The best constant in an uncertainty relation for ⟨x⁴⟩

(a) For a particle on the line and ħ = 1, let K be the infimum of ⟨p²⟩⟨x⁴⟩^(1/2). Enclose K, and compare it with Heisenberg's 1/4 for ⟨p²⟩⟨x²⟩.
(b) For a particle on the line and ħ = 1, let K be the infimum of ⟨p²⟩⟨x⁴⟩^(1/2) among odd states. Enclose K, and compare it with Heisenberg's 9/4 for ⟨p²⟩⟨x²⟩.

Bounds are rounded outwards (lower ones down, upper ones up). Gaps and percentages come from the rounded numbers as printed, and a percentage after “at least” is rounded down.

(a) Dilating a state turns ⟨p²⟩ + ⟨x⁴⟩ into ⟨p²⟩/s² + s⁴⟨x⁴⟩. Minimizing over dilations shows that for H = p² + V, with V = x⁴, the lowest energy E₀ satisfies K = (2√3/9)E₀^(3/2). The ground state has no node, so work among even states. By symmetry all formulas are written for x > 0.

For real W(x), integrating ‖ψ′ + Wψ‖² by parts gives H = A†A + U, with A = d/dx + W and U = V + W′ − W² (W(0) = 0 leaves no boundary term). As A†A ≥ 0, E₀ ≥ inf U, and a number lies under U if the difference can be written with no negative term.

With W = ax, U = x⁴ − a²x² + a, and inf U is largest near a = 1.00. For W = x,
  W′ = 1 and W² = x²
  U = x⁴ − x² + 1
  U − 3/4 = x⁴ − x² + 1/4 = (x² − 1/2)² ≥ 0
so E₀ ≥ 3/4 = 0.75. Hence K ≥ (2√3/9)(3/4)^(3/2) = 1/4 = 0.25.

With W = bx² + ax, U = (1 − b²)x⁴ − 2abx³ − a²x² + 2bx + a, and inf U is largest near a = 0.945 and b = 0.353. For W = 3x²/8 + 15x/16,
  W′ = 3x/4 + 15/16 and W² = 9x⁴/64 + 45x³/64 + 225x²/256
  U = 55x⁴/64 − 45x³/64 − 225x²/256 + 3x/4 + 15/16
  U − 15/16 = 55x⁴/64 − 45x³/64 − 225x²/256 + 3x/4 = (55/64)x²(x − 1)² + (65/64)x(x − 89/104)² + 331x/53248 ≥ 0
so E₀ ≥ 15/16 = 0.9375. Hence K ≥ (2√3/9)(15/16)^(3/2) = 5√5/32 > 0.3493.

Upper bound. The mean energy of any trial state is at least E₀. The state ψ = e^(−ax²/2) has ⟨xⁿ⁺²⟩/⟨xⁿ⟩ = (n + 1)/(2a), and kinetic energy a/2. So ⟨H⟩ = a/2 + 3/(4a²), which has a minimum near a = 1.44, and a = 3/2 gives E₀ ≤ 3/4 + 1/3 = 13/12 < 1.084.

A more flexible state does better. Take ψ = (1 + 5x²/8)φ with φ = e^(−9x²/8), so that ψ′/φ = −45x³/32 − x. Averaging over the normalized φ², ⟨xⁿ⁺²⟩/⟨xⁿ⟩ = 2(n + 1)/9, so ⟨x²⟩ = 2/9, ⟨x⁴⟩ = 4/27, ⟨x⁶⟩ = 40/243 and ⟨x⁸⟩ = 560/2187. Then
  norm = ⟨25x⁴/64 + 5x²/4 + 1⟩ = 25/432 + 5/18 + 1 = 577/432
  kinetic = ⟨2025x⁶/1024 + 45x⁴/16 + x²⟩ = 125/384 + 5/12 + 2/9 = 1111/1152
  potential = ⟨25x⁸/64 + 5x⁶/4 + x⁴⟩ = 875/8748 + 50/243 + 4/27 = 3971/8748
and E₀ ≤ (1111/1152 + 3971/8748)/(577/432) < 1.0620. The same formula turns these into K ≤ (2√3/9)(1.084)^(3/2) < 0.4345 and K ≤ (2√3/9)(1.0620)^(3/2) < 0.4213.

So 0.3493 ≤ K ≤ 0.4213, a gap of 17% of K itself. Numerically (uncertified) K ≈ 0.42027. On the same scale the lower bounds 0.2500 and 0.3493 miss it by 41% and 17%, and the upper bounds 0.4345 and 0.4213 by 3.4% and 0.25%. Heisenberg's constant 1/4 is valid but at least 28% too small.

(b) Minimizing over dilations shows that for H = p² + V, with V = x⁴, the lowest energy E₀ among odd states satisfies K = (2√3/9)E₀^(3/2). Writing ψ = xf(|x|) makes f a radial function in 3 dimensions, with ∇²f = f″ + 2f′/x and weight x². Below, x stands for |x|.

For real W(x), integrating ‖f′ + Wf‖² by parts gives H = A†A + U, with A = d/dx + W and U = V + div W − W², where div W = W′ + 2W/x (it is enough to treat f that vanish near x = 0).

With W = ax, U = x⁴ − a²x² + 3a, and inf U is largest near a = 1.44. For W = 3x/2,
  div W = 9/2 and W² = 9x²/4
  U = x⁴ − 9x²/4 + 9/2
  U − 207/64 = x⁴ − 9x²/4 + 81/64 = (x² − 9/8)² ≥ 0
so E₀ ≥ 207/64 > 3.2343. Hence K ≥ (2√3/9)(207/64)^(3/2) = 69√69/256 > 2.2388.

With W = bx² + ax, U = (1 − b²)x⁴ − 2abx³ − a²x² + 4bx + 3a, and inf U is largest near a = 1.19 and b = 0.354. For W = x²/3 + 6x/5,
  div W = 4x/3 + 18/5 and W² = x⁴/9 + 4x³/5 + 36x²/25
  U = 8x⁴/9 − 4x³/5 − 36x²/25 + 4x/3 + 18/5
  U − 71/20 = 8x⁴/9 − 4x³/5 − 36x²/25 + 4x/3 + 1/20 = (x − 11/10)²(8x²/9 + 52x/45 + 29/1125) + (1/1125)(x − 23/5)² ≥ 0
so E₀ ≥ 71/20 = 3.55. Hence K ≥ (2√3/9)(71/20)^(3/2) = 71√1065/900 > 2.5744.

Upper bound. The state f = e^(−ax²/2) has ⟨xⁿ⁺²⟩/⟨xⁿ⟩ = (n + 3)/(2a), and kinetic energy 3a/2. So ⟨H⟩ = 3a/2 + 15/(4a²), which has a minimum near a = 1.71, and a = 5/3 gives E₀ ≤ 5/2 + 27/20 = 77/20 = 3.85.

A more flexible state does better. Take f = (1 + 5x²/6)φ with φ = e^(−5x²/4), so that f′/φ = −25x³/12 − 5x/6. Averaging over the normalized φ², ⟨xⁿ⁺²⟩/⟨xⁿ⟩ = (n + 3)/5, so ⟨x²⟩ = 3/5, ⟨x⁴⟩ = 3/5, ⟨x⁶⟩ = 21/25 and ⟨x⁸⟩ = 189/125. Then
  norm = ⟨25x⁴/36 + 5x²/3 + 1⟩ = 5/12 + 1 + 1 = 29/12
  kinetic = ⟨625x⁶/144 + 125x⁴/36 + 25x²/36⟩ = 175/48 + 25/12 + 5/12 = 295/48
  potential = ⟨25x⁸/36 + 5x⁶/3 + x⁴⟩ = 21/20 + 7/5 + 3/5 = 61/20
and E₀ ≤ (295/48 + 61/20)/(29/12) = 2207/580 < 3.8052. The same formula turns these into K ≤ (2√3/9)(3.850)^(3/2) < 2.9077 and K ≤ (2√3/9)(3.8052)^(3/2) < 2.8571.

So 2.5744 ≤ K ≤ 2.8571, a gap of 9.9% of K itself. Numerically (uncertified) K ≈ 2.85080. On the same scale the lower bounds 2.2388 and 2.5744 miss it by 21% and 9.7%, and the upper bounds 2.9077 and 2.8571 by 2.0% and 0.22%. Heisenberg's constant 9/4 is valid but at least 12% too small.